Lowest level of a polyomino of 13 squares with free, repulsive and attractive walls

· · A · ·
· B C D E
F G H I ·
J K L · ·
· · M · ·

In the union of these 13 unit squares, a particle has the energy ∫|∇ψ|² + ∮αψ², so that ∂ψ/∂n + αψ = 0 on the boundary. Here α = −2 along the bottom of JK; α = 2 along the left of M, the bottom of M and the top of A; and α = 0 (free, or Neumann) on every other wall. Bound the lowest eigenvalue λ, in the continuum, and decide its sign. How does λ respond to a change of one wall?

Bounds are rounded outwards (lower ones down, upper ones up). Gaps come from the printed numbers.

A constant ψ gives λ ≤ (2×3 − 2×2)/13 = 2/13. Along a straight run of squares, the energy per unit probability is at least the lowest level of an interval with the same length and end coefficients.

direction | runs | length | α at the ends | level ≥
along x | A | 1 | 0, 0 | 0
along x | BCDE, FGHI | 4 | 0, 0 | 0
along x | JKL | 3 | 0, 0 | 0
along x | M | 1 | 0, 2 | 1.159
along y | ACHLM | 5 | 2, 2 | 0.276
along y | BGK | 3 | −2, 0 | −4.001
along y | DI | 2 | 0, 0 | 0
along y | E | 1 | 0, 0 | 0
along y | FJ | 2 | −2, 0 | −4.006

No square's two runs are cheaper than F's, so slicing gives λ ≥ −4.006.

From above, try a piecewise bilinear ψ with these corner values:

 ·  ·  0  0  ·  ·
 ·  0  0  0  0  0
 1  0  0  0  0  0
 2  2  1  0  0  ·
20 15  2  0  ·  ·
 ·  ·  0  0  ·  ·

Summed over A to M, ∫|∇ψ|² = (0 + 0 + 0 + 0 + 0 + 16 + 16 + 4 + 0 + 1504 + 732 + 16 + 16)/6 = 384 and ∫ψ² = (0 + 0 + 0 + 0 + 0 + 64 + 28 + 4 + 0 + 4168 + 1230 + 28 + 16)/36 = 923/6. The integral of ψ² is 1184/3 where α = −2 and 4/3 where α = 2. So λ ≤ −2416/923 ≤ −2.617.

Hersch's method gives each shared edge its own number p, and adds p∫ψ² over that edge to the energy on one side and −p∫ψ² on the other, which changes nothing in total. Each square then separates into intervals with these Robin coefficients at their ends (α at walls), and λ is at least the lowest square's level. The table gives each interval's two coefficients and its ground state, with rounded constants and coordinates measured within the square, and adds up the exact levels, each rounded down.

square | x ends: ground state | y ends: ground state | level ≥
A | (0, 0): 1 | (−1.8, 2): sinh(1.79(1−y) + 1.5) | −3.221
B | (0, 0.9): cos(0.827x) | (−2, 0): cosh(2.07(1−y)) | 0.684 − 4.266 = −3.582
C | (−0.9, 0.6): cosh(0.963(1−x) + 0.73) | (−1.6, 1.8): sinh(1.59(1−y) + 1.4) | −0.928 − 2.535 = −3.463
D | (−0.6, 1.8): sin(0.293(1−x) + 0.16) | (−1.8, 0): cosh(1.88(1−y)) | 0.085 − 3.554 = −3.469
E | (−1.8, 0): cosh(1.88(1−x)) | (0, 0): 1 | −3.554
F | (0, 0.6): cos(0.705x) | (−1.9, 0): cosh(1.97(1−y)) | 0.497 − 3.900 = −3.403
G | (−0.6, 0.6): exp(−0.6x) | (−1.8, 2): sinh(1.79(1−y) + 1.5) | −0.360 − 3.221 = −3.581
H | (−0.6, 2.1): sin(0.399(1−x) + 0.19) | (−1.9, 1.6): cosh(1.91(1−y) + 1.2) | 0.159 − 3.639 = −3.480
I | (−2.1, 0): cosh(2.16(1−x)) | (0, 1.8): cos(1.04y) | −4.653 + 1.091 = −3.562
J | (0, 0.5): cos(0.653x) | (−2, 1.9): cosh(2.00(1−y) + 1.8) | 0.426 − 4.008 = −3.582
K | (−0.5, 2.5): sin(0.667(1−x) + 0.26) | (−2, 1.8): cosh(2.00(1−y) + 1.5) | 0.444 − 4.016 = −3.572
L | (−2.5, 0): cosh(2.53(1−x)) | (2.1, 1.9): cos(1.72y − 0.88) | −6.411 + 2.957 = −3.454
M | (2, 0): cos(1.08(1−x)) | (2, −2.1): cosh(2.10y + 1.8) | 1.159 − 4.417 = −3.258

Hence λ ≥ −3.582, set by B and J. Subdividing tightens this. Each row below uses the optimal p on its grid for the lower bound, and Rayleigh–Ritz with piecewise biquadratic functions for the upper one. The best trial state's kinetic energy is 4.32. Graded parts grow as 1:3:5:… from both ends.

parts per side | numbers p | functions | lower | upper | gap/kinetic energy | time
1 | 16 | 73 | −3.574 | −3.446 | 3.0% | 9 ms
2 equal | 84 | 249 | −3.554 | −3.514 | 0.93% | 30 ms
4 graded | 376 | 913 | −3.537 | −3.526 | 0.25% | 50 ms
8 graded | 1584 | 3489 | −3.5308 | −3.5282 | 0.060% | 0.2 s
16 graded | 6496 | 13633 | −3.52918 | −3.52854 | 0.015% | 0.9 s

The attraction pulls λ below zero, which the bilinear trial state is the first to prove.

With a single wall changed, the same two methods give these enclosures of λ, for seven of the 16 walls.

wall | α | lower | upper
bottom of JK | −2 → 0 | 0.1038 | 0.1041
left of M | 2 → 0 | −3.539 | −3.537
bottom of M | 2 → 0 | −3.530 | −3.528
top of A | 2 → 0 | −3.530 | −3.528
top of B | 0 → ∞ | −3.530 | −3.528
right of LM | 0 → ∞ | −3.527 | −3.525
right of I | 0 → ∞ | −3.530 | −3.528